Bose–Hubbard model on the three-dimensional Lieb lattice at filling 1/4

Each site of the infinite three-dimensional Lieb lattice (A sites at the corners of cubes and B sites on their edges) holds any number of bosons, n = b†b. An A site (1/4 of all) has 6 neighbours, and a B site has 2 neighbours.
H = −Σ_⟨ij⟩ K_ij + Σ u_i, with K_ij = b_i†b_j + h.c. and u = 15n(n − 1).
Bound e, the lowest energy per site at mean density ⟨n⟩ = 1/4.

Bounds and percentage ranges are rounded outwards (lower ends down, upper ends up). Gaps and other percentages come from the printed numbers.

Anderson's bound writes H as a sum of overlapping cluster Hamiltonians h, each at least its lowest level. A chemical potential handles the density: replacing u by v = u + 3.46n shifts e by 0.865. Each h conserves N = Σ n, so small N can be diagonalized (levels at or near the minimum are rounded down, to certified floors). For the tail of large N, h is bounded by a sum of one-site floors, since ±K_ij ≤ n_i + n_j.
A bond, from A to B, has h = −K₁₂ + (1/6)v₁ + ½v₂. On |0, 2⟩, |1, 1⟩, |2, 0⟩ it is [18.46, −√2, 0; −√2, 173/75, −√2; 0, −√2, 923/150]. For N = 0…2 the lowest levels are 0, −0.0011, 1.734. For whole n the floor is 2.5n² − (877/300)n ≥ n − 427/300 on A and 7.5n² − 6.77n ≥ n − 0.27 on B, so h ≥ N − 127/75, which is at least 0.3066 from N = 2 on. So e ≥ −0.865 + 3/2 × (−0.0011) ≥ −0.867.

For the star of bonds around an A site, let h be u + 1.81n at the centre, plus the mean of 3u + 5.43n − 6K over its 6 neighbours. For N = 0…7 the lowest levels are 0, −1.133, −1.1361, −0.698, 0.087, 1.223, 2.818, 6.01. For whole n the floor is 15n² − 19.19n ≥ 12n − 16.19 on the centre and 7.5n² − 7.595n ≥ 12n − 12.095 on each of 6 tips, so h ≥ 12N − 88.76, which is at least 7.24 from N = 8 on. The stars add up to H with u replaced by u + 1.81n, so e ≥ −0.4525 + 1/4 × (−1.1361) ≥ −0.737.

Trial states bound e from above. The best Gutzwiller product of one-site states that was found has probabilities P(0), P(1), … ≈ 0.621, 0.375, 0.004, <0.001, … with |⟨b⟩| = 0.54 on A, and 0.795, 0.205, <0.001, … with |⟨b⟩| = 0.42 on B. From its unrounded amplitudes, on-site energy 0.038 and hopping −0.67 give e ≤ −0.632. Products of clusters of 2 and 1 sites, holding 1/6 of the bonds, give −0.638. Those of 4 sites, holding 1/2 of the bonds, give −0.651.

In the table, a cluster's bonds first have equal weights within a class, each with its share of its ends. Then each u, n and bond gets its own weight. The chemical potential is optimized for every entry. Sectors up to the listed N (lower for a row's smaller clusters) are certified one by one, on symmetric states, which hold the lowest level by Perron–Frobenius. A double star is a bond and every bond that touches it. An asterisk means that the tail's floor is reached, so a higher N could do better. Gaps from the reweighted bounds to −0.651 are relative to T = 0.685, the size of the hopping energy in the cluster product.
clusters | sites | N ≤ | states in the largest sector | e ≥ (equal) | e ≥ (reweighted) | gap | seconds
bonds | 2 | 24 | 25 | −0.867 | −0.867 | 32% | 0.06
stars | 7, 3 | 7 | 44 | −0.768 | −0.737 | 13% | 0.1
double stars | 8 | 10 | 1093 | −0.750 | −0.736* | 12% | 0.5

For the double stars, leaving the weights of n, of u or of the bonds unoptimized gives −0.737, −0.738 or −0.743. With all weights free, also making equivalent sites agree on every P(n) up to n = 4 adds nothing visible. Thus −0.736 ≤ e ≤ −0.651, and the Gutzwiller bound is too high by 2.7% to 16% of T.

With the hopping scaled by s, using reweighted double stars:
s | e ≥ | Gutzwiller e ≤ | its largest |⟨b⟩|
1/4 | −0.179 | −0.150 | 0.50
1/2 | −0.362 | −0.306 | 0.51
3/4 | −0.548 (limited by the tail) | −0.466 | 0.52
5/4 | −0.927 | −0.801 | 0.55
3/2 | −1.121 | −0.975 | 0.56
2 | −1.513 | −1.332 | 0.57
As e is concave in s, the true hopping energy at s = 1 is at least (−1.513 + 0.651)/1 = −0.862 and at most (−0.651 + 0.179)/0.75 < −0.629.